An electron in an orthorhombic nanocrystal with 20 facets

In nm, the crystal is cut out by x ≤ 5, z ≤ 3, x + y ≤ 7, y + z ≤ 7 and x + y + z ≤ 8, with their images under all sign changes. Bound the lowest eigenvalue λ of the continuum −∇² with hard walls, and the confinement energy 38.1λ/m meV for an effective mass of m = 0.067 electron masses.

Bounds are rounded outwards (lower ones down, upper ones up). Gaps, percentages and energies in meV come from the printed bounds.

facet | copies | corners | area | distance from (0, 0, 0) | copies×area/distance
x = 5 | 2 | (5, −2, −1), (5, 0, −3), (5, 2, −1), (5, 2, 1), (5, 0, 3), (5, −2, 1) | 16 | 5 | 32/5
z = 3 | 2 | (−1, −4, 3), (1, −4, 3), (5, 0, 3), (1, 4, 3), (−1, 4, 3), (−5, 0, 3) | 48 | 3 | 32
x + y = 7 | 4 | (5, 2, −1), (1, 6, −1), (0, 7, 0), (1, 6, 1), (5, 2, 1) | 9√2 | 7√2/2 | 72/7
y + z = 7 | 4 | (−1, 6, 1), (−1, 4, 3), (1, 4, 3), (1, 6, 1), (0, 7, 0) | 5√2 | 7√2/2 | 40/7
x + y + z = 8 | 8 | (5, 2, 1), (1, 6, 1), (1, 4, 3), (5, 0, 3) | 8√3 | 8√3/3 | 24

The volume is 160/3 + 96 + 84 + 140/3 + 512/3 = 1352/3, and a ball of that volume has a lower level (Faber–Krahn), so λ ≥ 0.4363. A trial state that is constant on scaled copies of the surface gives λ ≤ π²Σ(area/distance)/(3×volume) ≈ π²×78.400/(3×450.67), at most 0.5724.

The section at height z or −z has the area S = 90 − 2z² for 0 ≤ z ≤ 1 and 108 − 20z for 1 ≤ z ≤ 3. By Faber–Krahn in the plane it costs at least V = (2.4048255…)²π/S, so the lowest level of −f″ + Vf is a lower bound. With each slab's least V, integrate −f″ + Vf = 0.487f downwards from f(3) = 0:

down to z | largest S | V ≥ | −f′/f
2.8 | 52.00 | 0.349 | 4.99
2.6 | 56.00 | 0.324 | 2.48
2.4 | 60.00 | 0.302 | 1.63
2.2 | 64.00 | 0.283 | 1.20
2 | 68.00 | 0.267 | 0.930
1.8 | 72.00 | 0.252 | 0.744
1.6 | 76.00 | 0.239 | 0.604
1.4 | 80.00 | 0.227 | 0.492
1.2 | 84.00 | 0.216 | 0.399
1 | 88.00 | 0.206 | 0.317
0.8 | 88.72 | 0.204 | 0.244
0.6 | 89.28 | 0.203 | 0.179
0.4 | 89.68 | 0.202 | 0.117
0.2 | 89.92 | 0.202 | 0.059
0 | 90.00 | 0.201 | 0.0012

With no node and f still growing at the middle, λ ≥ 0.487. Among states even under x → −x, y → −y and z → −z, Liu's Crouzeix–Raviart bound (10828 faces) puts the first two levels above 0.482 and 1.09. Given the second, Lehmann–Goerisch turns each Ritz upper bound into a lower one, here with polynomials on 94 tetrahedra:

degree | functions | lower | upper | gap/upper | time
2 | 122 | 0.5048 | 0.5148 | 1.9% | 20 ms
3 | 412 | 0.50921 | 0.50971 | 0.098% | 40 ms
4 | 980 | 0.509412 | 0.509511 | 0.019% | 80 ms
6 | 3326 | 0.509458 | 0.509473 | 0.0029% | 0.5 s

With 0.509458 ≤ λ ≤ 0.509473, the energy is 289.706 to 289.716 meV, of which Faber–Krahn proves 86% and the slices 96%. The lowest level that is odd under x → −x lies in [0.88240, 0.88270], by the same method, so it is 212.06 to 212.25 meV higher. The lowest level that is odd under y → −y lies in [0.84600, 0.84636], by the same method, so it is 191.36 to 191.59 meV higher. The lowest level that is odd under z → −z lies in [1.36257, 1.36318], by the same method, so it is 485.11 to 485.48 meV higher.